Glauber dynamics of the Ising ferromagnet on the centred square lattice

Every site of the centred square lattice (each corner site has 4 axial bonds and 4 diagonal bonds; each centre site has 4 diagonal bonds) has a spin + or −. A configuration's weight has a factor 4/3 per axial bond with equal spins and 3/2 per diagonal bond with equal spins. At rate 1 each site is redrawn given the rest. Bound the generator's least nonzero decay rate Δ, for all large periodic systems whose sides are multiples of 6 cells.

All bounds and ranges are rounded outwards (lower limits down, upper ones up).

Dobrushin's bound. A one-site difference between two coupled copies heals at rate 1. It spreads to a neighbour no faster than its influence, the total variation by which it changes that neighbour's law. So Δ ≥ 1 − Σ influence. Throughout, outside neighbours are treated as independent, even if shared or adjacent, which only adds cases. A site's law, as one neighbour (the partner) changes, with one row for each value of its odds:
other neighbours | odds +:− without the partner | P(+) if the partner is +, − | influence (decimals rounded up)
corner site, axial bond (largest only):
axial +++, diagonal +−−− | 256:243 | 1024/1753, 64/145 | 0.1428
axial ++−, diagonal ++−− | 4:3 | 16/25, 1/2 | 7/50
axial ++−, diagonal +−−− | 16:27 | 64/145, 4/13 | 252/1885
axial +−−, diagonal ++−− | 3:4 | 1/2, 9/25 | 7/50
axial −−−, diagonal +++− | 243:256 | 81/145, 729/1753 | 0.1428
corner site, diagonal bond (largest only):
axial ++++, diagonal −−− | 2048:2187 | 1024/1753, 4096/10657 | 0.1998
axial +++−, diagonal +−− | 32:27 | 16/25, 64/145 | 144/725
axial ++−−, diagonal ++− | 3:2 | 9/13, 1/2 | 5/26
axial +−−−, diagonal ++− | 27:32 | 81/145, 9/25 | 144/725
axial −−−−, diagonal +++ | 2187:2048 | 6561/10657, 729/1753 | 0.1998
centre site, diagonal bond:
diagonal +++ | 27:8 | 81/97, 9/13 | 180/1261
diagonal ++− | 3:2 | 9/13, 1/2 | 5/26
diagonal +−− | 2:3 | 1/2, 4/13 | 5/26
diagonal −−− | 8:27 | 4/13, 16/97 | 180/1261
With the largest influences rounded up, weighting corner and centre sites 7:5 multiplies each term by the neighbour's weight over the site's, and 1 − max(4·0.1428 + (20/7)·5/26, (28/5)·0.1998) is about −0.12, so it fails.

Pairs. Minus the generator is a sum H of projectors hₓ = 1 − (conditional average over site x), which commute unless adjacent, so H² ≥ H + Σ{h,h′} over bonds. Also {h,h′} ≥ −c(th + h′/t) for any t > 0, with c the two sites' maximal correlation given the rest. The largest distinct values:
bond | their odds without each other | joint weights | c²
axial | 256:243, 256:243 | [[65536,46656], [46656,59049]] | 0.02038
axial | 256:243, 4:3 | [[1024,576], [729,729]] | 326592²/(1600·1458·1753·1305) = 0.01999
axial | 256:243, 16:27 | [[4096,5184], [2916,6561]] | 0.01909
axial | 4:3, 4:3 | [[16,9], [9,9]] | 63²/(25·18·25·18) = 49/2500
diagonal | 2048:2187, 3:2 | [[9216,4096], [6561,6561]] | 0.03842
diagonal | 32:27, 3:2 | [[144,64], [81,81]] | 6480²/(208·162·225·145) = 72/1885
diagonal | 128:243, 3:2 | [[576,256], [729,729]] | 233280²/(832·1458·1305·985) = 0.03490
diagonal | 3:2, 3:2 | [[9,4], [4,4]] | 20²/(13·8·13·8) = 25/676
So c ≤ 0.1428 on axial bonds and 0.1961 on diagonal bonds. Then weighting corner and centre sites 7:5 multiplies each term by the neighbour's weight over the site's, and 1 − max(4·0.1428 + (20/7)·0.1961, (28/5)·0.1961) is about −0.13, so it fails.

Clusters. A semidefinite program shares the products in H² among the bonds and the connected sets of k sites, so that each set's Σb{h,h′} + Σah is ≥ 0 for every boundary. Then Δ ≥ 1 − Σa, summed over the sets that contain a site.
k | shapes | boundary cases | Δ ≥ (each a constant) | Δ ≥ (each a depends on the neighbours) | unknowns in the latter | seconds
2 | 2 | 290 | fails (≈ −0.12) | fails (≈ −0.039) | 88 | 0.1
3 | 5 | 5908 | fails (≈ −0.091) | none | 471 | 17

Upper bound. Δ ≤ ⟨H²⟩/⟨H⟩ for any test function. Take Σεₓuₓ, with u = 1, −1 on +, − and ε of one sign, of size 3:2 on corner and centre sites. With dₓ = hₓuₓ, the ratio is 1 + 2Σ_bonds Re(ε*ε′)⟨dd′⟩/Σ_sites |ε|²⟨d²⟩. Each average lies between its extremes over all boundary conditions of a surrounding patch:
patch | ⟨d²⟩ corner | ⟨d²⟩ centre | ⟨dd′⟩ axial | ⟨dd′⟩ diagonal | Δ ≤
14 sites (0.1 s) | 0.526 to 0.769 | 0.698 to 0.844 | −0.0881 to −0.0479 | −0.14 to −0.085 | 0.437
20 sites (1 s) | 0.569 to 0.746 | 0.726 to 0.823 | −0.0837 to −0.0534 | −0.133 to −0.094 | 0.357
Per cell, the last is 1 + (−36·0.0534 − 48·0.094)/(9·0.746 + 4·0.823). So Δ ≤ 0.357, and none of these lower bounds is positive.